Order of two Bloch levels at A in a tetragonal lattice with space group P4₂/mcm

A particle in the infinite continuum has H = −∇² + V, with

V = −0.2 C₁ + 0.1 C₂ − 0.2 C₃
C₁ = cos 2z
C₂ = cos x cos 2z + cos y cos 2z
C₃ = sin x sin y cos z

The coordinates are the phases bᵢ·r of the cell's reciprocal basis, so ∇² = ∂x² + ∂y² + 0.25∂z², with energies in units of ħ²b₁²/2m. Reciprocal vectors G = (h, j, l) have integer entries, and |G|² = h² + j² + 0.25l².

At Bloch vector k = (1/2, 1/2, 1/2), sector A is even under (x, y, z) → (y, x, z), and odd under (−y, −x, z) and (x, y, −z). Sector B is even under (y, x, z) and (x, y, −z), and odd under (−y, −x, z). Bound their lowest levels, E_A and E_B, and Δ = E_B − E_A.

Bounds are rounded outwards (lower ones down, upper ones up), and each term in a sum's upper bound is rounded up. Percentages, and bounds on Δ for this V, come from the printed numbers.

Term by term V ≥ −(0.2×1 + 0.1×2 + 0.2×1) = −0.6, and subdividing the cell proves V ≥ v = −0.451.

Sector A has symmetrized waves of kinetic energy 0.5625, 1.0625, 2.0625, …, of which nine are needed.

function | kinetic energy t | mean square
f₁ = sin(x/2 + y/2) sin(z/2) | 0.5625 | 1/4
f₂ = sin(x/2 + y/2) sin(3z/2) | 1.0625 | 1/4
f₃ = sin(x/2 + y/2) sin(5z/2) | 2.0625 | 1/4
f₄ = sin(3x/2 − y/2) sin(z/2) − sin(x/2 − 3y/2) sin(z/2) | 2.5625 | 1/2
f₅ = sin(3x/2 + y/2) sin(3z/2) + sin(x/2 + 3y/2) sin(3z/2) | 3.0625 | 1/2
f₆ = sin(3x/2 − y/2) sin(3z/2) − sin(x/2 − 3y/2) sin(3z/2) | 3.0625 | 1/2
f₇ = sin(3x/2 + y/2) sin(5z/2) + sin(x/2 + 3y/2) sin(5z/2) | 4.0625 | 1/2
f₈ = sin(3x/2 + 3y/2) sin(z/2) | 4.5625 | 1/4
f₉ = sin(3x/2 + 3y/2) sin(3z/2) | 5.0625 | 1/4

C₁f₁ = −(1/2) f₂ + (1/2) f₃
C₂f₁ = −(1/4) f₅ + (1/4) f₇
C₃f₁ = −(1/8) f₁ + (1/8) f₂ − (1/8) f₄ + (1/8) f₆ + (1/8) f₈ − (1/8) f₉
Vf₁ = 0.025 f₁ + 0.075 f₂ − 0.1 f₃ + 0.025 f₄ − 0.025 f₅ − 0.025 f₆ + 0.025 f₇ − 0.025 f₈ + 0.025 f₉

So f₁ has energy θ = 0.5625 + 0.025 = 0.5875, and squared couplings (after normalization) w₂ = 0.075² = 0.005625, w₃ = 0.1² = 0.01, w₄ = 0.025²×2 = 0.00125, w₅ = 0.025²×2 = 0.00125, w₆ = 0.025²×2 = 0.00125, w₇ = 0.025²×2 = 0.00125, w₈ = 0.025² = 0.000625 and w₉ = 0.025² = 0.000625. Orthogonal to f₁, H ≥ t + v ≥ 1.0625 − 0.451 = 0.6115. By the Schur complement, any E below 0.6115 with Σ w/(t + v − E) ≤ θ − E is a lower bound. At E = 0.516 the sum is 0.005625/0.0955 + 0.01/1.0955 + 0.00125/1.5955 + 0.0025/2.0955 + 0.00125/3.0955 + 0.000625/3.5955 + 0.000625/4.0955 ≤ 0.0590 + 0.0092 + 0.0008 + 0.0012 + 0.0005 + 0.0002 + 0.0002 = 0.0711, and θ − E = 0.0715, so E_A ≥ 0.516. Temple's inequality, with variance Σw = 0.021875 and the second level at least 0.6115, gives 0.5875 − 0.021875/0.024 ≥ −0.324. V averages 0 in f₂, so f₁ + u f₂ has energy (0.5875 + 0.15 u + 1.0625 u²)/(1 + u²), and u = −0.15 gives E_A ≤ 0.576.

Sector B starts at t = 0.5625, 1.0625, 2.0625, …, of which nine are needed.

function | t | mean square
g₁ = sin(x/2 + y/2) cos(z/2) | 0.5625 | 1/4
g₂ = sin(x/2 + y/2) cos(3z/2) | 1.0625 | 1/4
g₃ = sin(x/2 + y/2) cos(5z/2) | 2.0625 | 1/4
g₄ = sin(3x/2 − y/2) cos(z/2) − sin(x/2 − 3y/2) cos(z/2) | 2.5625 | 1/2
g₅ = sin(3x/2 + y/2) cos(3z/2) + sin(x/2 + 3y/2) cos(3z/2) | 3.0625 | 1/2
g₆ = sin(3x/2 − y/2) cos(3z/2) − sin(x/2 − 3y/2) cos(3z/2) | 3.0625 | 1/2
g₇ = sin(3x/2 + y/2) cos(5z/2) + sin(x/2 + 3y/2) cos(5z/2) | 4.0625 | 1/2
g₈ = sin(3x/2 + 3y/2) cos(z/2) | 4.5625 | 1/4
g₉ = sin(3x/2 + 3y/2) cos(3z/2) | 5.0625 | 1/4

C₁g₁ = (1/2) g₂ + (1/2) g₃
C₂g₁ = (1/4) g₅ + (1/4) g₇
C₃g₁ = (1/8) g₁ + (1/8) g₂ + (1/8) g₄ + (1/8) g₆ − (1/8) g₈ − (1/8) g₉
Vg₁ = −0.025 g₁ − 0.125 g₂ − 0.1 g₃ − 0.025 g₄ + 0.025 g₅ − 0.025 g₆ + 0.025 g₇ + 0.025 g₈ + 0.025 g₉

Here θ = 0.5625 − 0.025 = 0.5375, and w₂ = 0.125² = 0.015625, w₃ = 0.1² = 0.01, w₄ = 0.025²×2 = 0.00125, w₅ = 0.025²×2 = 0.00125, w₆ = 0.025²×2 = 0.00125, w₇ = 0.025²×2 = 0.00125, w₈ = 0.025² = 0.000625 and w₉ = 0.025² = 0.000625. E must stay below 1.0625 − 0.451 = 0.6115. At E = 0.43 the sum is 0.015625/0.1815 + 0.01/1.1815 + 0.00125/1.6815 + 0.0025/2.1815 + 0.00125/3.1815 + 0.000625/3.6815 + 0.000625/4.1815 ≤ 0.087 + 0.009 + 0.001 + 0.002 + 0.001 + 0.001 + 0.001 = 0.102, and θ − E = 0.1075, so E_B ≥ 0.43. Temple's inequality, with variance Σw = 0.031875, gives 0.5375 − 0.031875/0.074 ≥ 0.10. V averages 0 in g₂, so g₁ + u g₂ has energy (0.5375 − 0.25 u + 1.0625 u²)/(1 + u²), and u = 0.23 gives E_B ≤ 0.51.

So far −0.146 ≤ Δ ≤ −0.006, which already puts B lower. Now let P project on a sector's n functions of least kinetic energy, listed above or not. Ritz's upper bound ignores the rest. Schur's lower bound keeps the couplings to them, but lowers V to −0.451 among them. Aronszajn's lowers W = V + 0.451 ≥ 0 to WP(PWP)⁻¹PW, and also bounds the second level, which Temple's inequality needs.

sector | n | Ritz (upper) | Schur | Aronszajn | Temple | (upper − best lower)/splitting | time
A | 1 | 0.588 | 0.516 | 0.522 | 0.338 | 97% | 5 ms
A | 3 | 0.5699 | 0.5666 | 0.5666 | 0.5551 | 4.9% | 5 ms
A | 7 | 0.56798 | 0.56706 | 0.56707 | 0.56180 | 1.3% | 6 ms
A | 16 | 0.5671567 | 0.5671527 | 0.5671528 | 0.5671051 | 0.0058% | 5 ms
A | 37 | 0.56715306 | 0.56715301 | 0.56715301 | 0.56715199 | 7.4×10⁻⁵% | 9 ms
B | 1 | 0.538 | 0.436 | 0.450 | 0.363 | 130% | 5 ms
B | 3 | 0.5025 | 0.4990 | 0.4990 | 0.4887 | 5.2% | 4 ms
B | 7 | 0.5005 | 0.4993 | 0.4993 | 0.4940 | 1.8% | 5 ms
B | 16 | 0.4994314 | 0.4994277 | 0.4994277 | 0.4993887 | 0.0055% | 5 ms
B | 37 | 0.49942796 | 0.49942791 | 0.49942791 | 0.49942705 | 7.4×10⁻⁵% | 10 ms

Hence −0.06772515 ≤ Δ ≤ −0.06772505, and B is lower. Among all the levels at this k (uncertified), E_A is shared by bands 5 and 6 and E_B is shared by bands 3 and 4.

First-order perturbation theory gives Δ = −0.05. Second order gives 0.5875 − 0.005625/0.5 − 0.01/1.5 − 0.00125/2 − 0.0025/2.5 − 0.00125/3.5 − 0.000625/4 − 0.000625/4.5 ≈ 0.56731 for A, which is provably too high, by about 0.23% of |Δ|. For B it gives 0.5375 − 0.015625/0.5 − 0.01/1.5 − 0.00125/2 − 0.0025/2.5 − 0.00125/3.5 − 0.000625/4 − 0.000625/4.5 ≈ 0.49731, which is provably too low, by about 3.1% of |Δ|.

By Hellmann–Feynman, ⟨C⟩ is a level's slope in that term's amplitude. The means in the converged states are uncertified, and the last column is proved.

term | mean in f₁ | in state A | in g₁ | in state B | Δ without the term
C₁ | 0 | 0.21 | 0 | 0.28 | [−0.0501, −0.0500]
C₂ | 0 | −0.02 | 0 | −0.02 | [−0.0677, −0.0676]
C₃ | −1/8 | −0.14 | 1/8 | 0.20 | [−0.000001, 0.000001]